Whole electrons as constraints: triplet TiF⁺ as its bond stretches, (8e, 9o)

The bond length is set to r = 1.71, 3.4, 4.3 and 5.5 Å. At each point H is the Coulomb Hamiltonian of 8 electrons in the 9 active orbitals of a ³A₁ CASSCF/cc-pVDZ solution, with 11 inner orbitals (7 a₁, 2 b₁, 2 b₂) kept full. This finite model is defined by its integrals in double precision, and its lower bounds say nothing about the continuum.

The active orbitals are rotated to diagonalize their Löwdin population on one side of the bond, A (Ti), assigned to A if that exceeds ½, and made natural within each side. At 5.5 Å, A has orbitals 1, 2 and 3 of these (C2v labels), where outer means beyond the valence shells:
1 (a₁): σ on Ti; Ti 4s 73%, Ti 3d 26%
2 (a₁): Ti 3dδ
3 (a₁): σ on Ti; Ti 3d 73%, Ti 4s 26%
4 (b₁): F 2pπ
5 (b₂): F 2pπ
6 (a₁): F 2pσ
7 (b₁): outer F pπ
8 (b₂): outer F pπ
9 (a₂): outer F dδ

E(r) is H's lowest triplet eigenvalue, in millihartree (mEh) from −947.783 hartree, and the stretching energy is E(5.5 Å) − E(1.71 Å). Do the density-matrix lower bounds share out fractions of an electron, and what does it buy to forbid that?

Energy bounds are rounded outwards (lower ones down, upper ones up). The gaps and percentages that follow come from the printed numbers.

⟨H⟩ is linear in the one- and two-electron density matrices (the moments), so its minimum under conditions that every state obeys is a lower bound, here certified in interval arithmetic. The minimizing moments are called the optimum. With annihilators a, occupations n = a†a and their total N, ⟨B†B⟩ ≥ 0 for any linear combination B of monomials aa (D), a†a† (Q) or a†a (G). For aaa (T1) or a†aa (T2), the three-electron terms cancel in ⟨B†B + BB†⟩ ≥ 0. T2′ is ⟨B†B + CC†⟩ ≥ 0, where C is of type a†aa and B adds single annihilators to it. The moments are averaged over the triplet (Ψ's below, too), and obey the sum rules ⟨S²⟩ = 2 and ⟨X(N − 8)⟩ = 0 for X = 1 or a†a.

A count K, meaning a sum of occupations with integer coefficients, has integer eigenvalues, so ⟨(K − j)(K − j − 1)⟩ ≥ 0 for every whole j. This cut is linear in the moments. It says that if ⟨K⟩ has the fractional part f, then K's variance is at least f(1 − f), where G only asks for 0.

Full CI gives a numerically exact trial state Ψ, and a stretching energy of 166.282 mEh. Each lower bound below is followed by its gap to the trial energy, as a share of that. N_A counts the active electrons on A, and is listed by its mean and variance (rounded and uncertified). A ! marks a variance that no state could have.
r | E ≤ | N_A in Ψ | E ≥ by DQG | its N_A | E ≥ by DQG+T1+T2′ | its N_A
1.71 Å | −0.218 | 3.582, 0.739 | −7.75 (4.5%) | 3.586, 0.723 | −0.562 (0.21%) | 3.582, 0.737
3.4 Å | 162.184 | 2.972, 0.033 | 153.73 (5.1%) | 2.932, 0.043 ! | 161.830 (0.21%) | 2.971, 0.033
4.3 Å | 165.680 | 2.999, 0.001 | 161.90 (2.3%) | 2.988, 0.005 ! | 165.551 (0.078%) | 2.999, 0.001
5.5 Å | 166.064 | 3.000, 0.000 | 162.96 (1.9%) | 2.997, 0.001 ! | 165.964 (0.060%) | 3.000, 0.000
So at 5.5 Å, DQG shares the charge between the sides as no state or mixture of states could. (A's number of orbitals is 3 at 5.5 Å but 5 at 1.71 Å, which shifts N_A between rows by itself.)

At 5.5 Å, Ψ has the leading weights |111221000⟩ 0.989, |111111110⟩ 0.0048, |111021200⟩ 0.0026, |111201020⟩ 0.0026 (digits are occupations), and the mean occupations 1.00, 1.00, 1.00, 1.99, 1.99, 1.00, 0.01, 0.01, 0.00. The DQG optimum has 1.00, 1.00, 1.00, 1.98, 1.98, 1.01, 0.01, 0.01, 0.00. A search over coefficients 0 and ±1 now adds, at first one at a time, cuts that are violated by over 0.001 (n with no arrow counts both spins). Each line describes the optimum under the cuts above it, only the first few are shown, and a sum marked ≈ was taken before rounding. From DQG, each line's cut is the best of up to six tried, except an opening one for N_A.

From DQG, where E ≥ 162.96:
K = N_A = n₁ + n₂ + n₃ has the mean 2.9974 and the variance 0.0010, below 0.9974×0.0026 = 0.0026 (in Ψ, 3.0000 and 0.0000). Imposing ⟨(K − 2)(K − 3)⟩ ≥ 0 gives E ≥ 162.98, with 0.6% of the gap closed.
K = n₁↑ + n₇↑ + n₈↑ − n₇↓ − n₈↓ has the mean 0.500 and the variance 0.240, below 0.500×0.500 = 0.250 (in Ψ, 0.500 and 0.258). Imposing ⟨K(K − 1)⟩ ≥ 0 gains next to nothing.
K = n₂ + n₄ + n₇↓ + n₉↓ − n₁ − n₈↑ has the mean 1.9832 and the variance 0.0114, below 0.9832×0.0168 = 0.0165 (in Ψ, 1.9896 and 0.0131). Imposing ⟨(K − 1)(K − 2)⟩ ≥ 0 gains next to nothing.
K = n₄↑ + n₅↑ + n₆↓ + n₇↑ + n₈↑ + n₉↓ has the mean 2.5004 and the variance 0.2455, below 0.5004×0.4996 = 0.2500 (in Ψ, 2.5000 and 0.2506). Imposing ⟨(K − 2)(K − 3)⟩ ≥ 0 gives E ≥ 163.05, with 2.9% of the gap closed so far.

At 3.4 Å, the orbitals are 1 [Ti 3dσ, a₁], 2 [Ti 3dδ, a₁], 3 [Ti 4sσ, a₁], 4 [F 2pπ, b₁], 5 [F 2pπ, b₂], 6 [F 2pσ, a₁], 7 [outer F pπ, b₁], 8 [outer F pπ, b₂] and 9 [outer F dδ, a₂], with the first 3 on A. Ψ has the leading weights |111221000⟩ 0.955, |110222000⟩ 0.030, |111111110⟩ 0.0048, |112220000⟩ 0.0028, and the mean occupations 1.00, 1.00, 0.97, 1.99, 1.99, 1.03, 0.01, 0.01, 0.00. The DQG optimum has 1.00, 1.00, 0.93, 1.97, 1.97, 1.09, 0.01, 0.01, 0.00.

From DQG, where E ≥ 153.73:
K = N_A = n₁ + n₂ + n₃ has the mean 2.932 and the variance 0.043, below 0.932×0.068 = 0.063 (in Ψ, 2.972 and 0.033). Imposing ⟨(K − 2)(K − 3)⟩ ≥ 0 gives E ≥ 154.34, with 7.2% of the gap closed.
K = n₁↑ + n₃↑ + n₄↑ + n₅↑ + n₆↑ + n₇↑ + n₈↑ has the mean 3.499 and the variance 0.218, below 0.499×0.501 = 0.250 (in Ψ, 3.499 and 0.320). Imposing ⟨(K − 3)(K − 4)⟩ ≥ 0 gains next to nothing.
K = n₂↑ + n₄↑ + n₅↑ + n₇↑ − n₅↓ has the mean 1.4959 and the variance 0.2437, below 0.4959×0.5041 = 0.2500 (in Ψ, 1.4997 and 0.2558). Imposing ⟨(K − 1)(K − 2)⟩ ≥ 0 gains next to nothing.
K = n₄↑ + n₅↑ + n₆↓ + n₇↑ + n₈↑ + n₉↑ − n₂ has the mean 1.5225 and the variance 0.2438, below 0.5225×0.4775 = 0.2495 (in Ψ, 1.5138 and 0.2504). Imposing ⟨(K − 1)(K − 2)⟩ ≥ 0 gives E ≥ 154.48, with 8.9% of the gap closed so far.

The lower bounds after up to 98 such cuts each (at most 12 a round), with the share of each gap that the cut for N_A alone closes, and that all of them close (– if the search found none violated by over 0.001 at the start, or there was no gap):
r | DQG and cuts | N_A alone | all cuts | DQG+T1+T2′ and cuts | N_A alone | all cuts
1.71 Å | −7.47 (4.4%) | – | 3.7% | −0.562 (0.21%) | – | –
3.4 Å | 155.22 (4.2%) | 7.2% (E ≥ 154.34) | 18% | 161.830 (0.21%) | – | –
4.3 Å | 162.17 (2.1%) | 4.8% (E ≥ 162.08) | 7.1% | 165.551 (0.078%) | – | –
5.5 Å | 163.25 (1.7%) | 0.6% (E ≥ 162.98) | 9.3% | 165.964 (0.060%) | – | –

At 5.5 Å, DQG with cuts (11 s, the whole search included) is still looser than DQG+T1+T2′ without (5.8 s). In this orbital space the stretching energy is at least 162.96 − (−0.218) = 163.178 mEh by DQG, and at least 165.964 − (−0.218) = 166.182 by DQG+T1+T2′.